The ground-state spin of Cr₈ as a doubly bridged double cubane

All 8 sites are Cr³⁺ (s = 3/2). H = Σ J Sᵢ·Sⱼ over 14 bonds (model values, cm⁻¹):
J = 8 on 1–2, 1–3, 1–4, 2–3, 2–4, 3–4, 5–6, 5–7, 5–8, 6–7, 6–8, 7–8
J = 4 on 3–6, 4–5
Without diagonalizing, which total spin from 0 to 12 has the least energy E(S)? M is the total Sᶻ.

Bounds are rounded outwards (lower ones down, upper ones up) unless marked “about”. Differences and the percentage come from the printed bounds.

Lieb–Mattis fails on the loop 1–2–3–1, with its 3 antiferromagnetic bonds. A best collinear state turns 2, 3, 5, 7 down and frustrates 1–4, 2–3, 5–7, 6–8, for an energy −234 + 2×72 = −90 and |M| = 0.

S(A) sums the spins on the sites A, and a ⊗ b → c gives the sizes of two spins and of their sum. In a coupled state Sᵢ acts as gᵢS(A) (projection theorem), with g = 1 at first. Joining A to B adds the energy K times the product S(A)·S(B), where K = Σ J gᵢgⱼ over the bonds between them:
  Align S(3,5) to 3: g = 1/2.
  Align S(4,6) to 3: g = 1/2.
  S₇ with S₈, 3/2 ⊗ 3/2 → 0: product (0 − 3.75 − 3.75)/2 = −3.75, K = 8, energy −30.
  S₁ with S₂, 3/2 ⊗ 3/2 → 0: product (0 − 3.75 − 3.75)/2 = −3.75, K = 8, energy −30.
  S(3,5) with S(4,6), 3 ⊗ 3 → 0: product (0 − 12 − 12)/2 = −12, K = 2×8×(1/2)×(1/2) + 2×4×(1/2)×(1/2) = 6, energy −72.
So min E ≤ −2×30 − 72 = −132, with S = 0. A matrix-product state certifies E(0) ≤ −133.44. Any sector with a lower bound above that is out.

Split H − 16M into solvable pieces, whose minima add up to a lower bound. M′ is a piece's own M:
  4 S₃·S₆ is least at 3/2 ⊗ 3/2 → 0: 4×(−3.75) = −15; likewise S₄·S₅
  4 S(1,2,3,4)² − 16M′ is least at spin 1: 4×2 − 16×1 = −8; likewise S(5,6,7,8)²
The pieces' fields total 16 on every site. Subtract the squares' s(s+1) terms, 120. The sum is −2×15 − 2×8 − 120 = −166, so at M = S, E(S) ≥ −166 + 16S. That reaches −133.44 at S ≈ 2.04, and excludes S ≥ 3.

A moment bound minimizes ⟨H⟩ requiring only ⟨O†O⟩ ≥ 0 for spin polynomials O of a given degree (at degree 3, scalars and vectors on connected sites), and that S² acts as S(S+1) in the moments used. Optimality adds two facts about a sector's lowest state: ⟨[H, Sᵢ·Sⱼ×Sₖ]⟩ = 0, and ⟨[O, [H, O]]⟩ ≥ 0 for O = Σ c Sᵢ·Sⱼ. Certified bounds on E(S) (costs are for S = 0), with a dash where one wasn't run:
S | multiplets | degree 1 (7 moments, <0.1 s) ≥ | degree 2 (67, <0.1 s) ≥ | + optimality (67, 0.1 s) ≥ | + degree 3 (278, 0.7 s) ≥ | trial ≤
0 | 364 | −150.01 | −133.60 | −133.60 | −133.46 | −133.44
1 | 1000 | −146.01 | −129.46 | −129.39 | −128.80 | −127.76
2 | 1400 | −138.01 | −121.07 | – | – | –
The spins not listed are already excluded.

Degree 1 removes none; degree 2 removes S = 1 and 2. E(0) is enclosed to 0.02 cm⁻¹ (0.015% of 133.44). So the ground state has S = 0, as the collinear state suggests. The lowest level of another spin lies between −128.8 + 133.44 = 4.64 and −127.76 + 133.46 = 5.7 cm⁻¹ higher. In H − hM, no higher spin crosses before h = 4.64 cm⁻¹, about 5.0 T at g = 2 (0.9337 cm⁻¹ per tesla).

Uncertified, symmetrized ⟨Sᵢ·Sⱼ⟩ at S = 0 in the last relaxation (trial state in brackets), for one bond of each symmetry class: −3.75 (−3.75) on 1–2, 0.00 (0.00) on 1–3, −3.31 (−3.31) on 3–4, −2.55 (−2.56) on 3–6.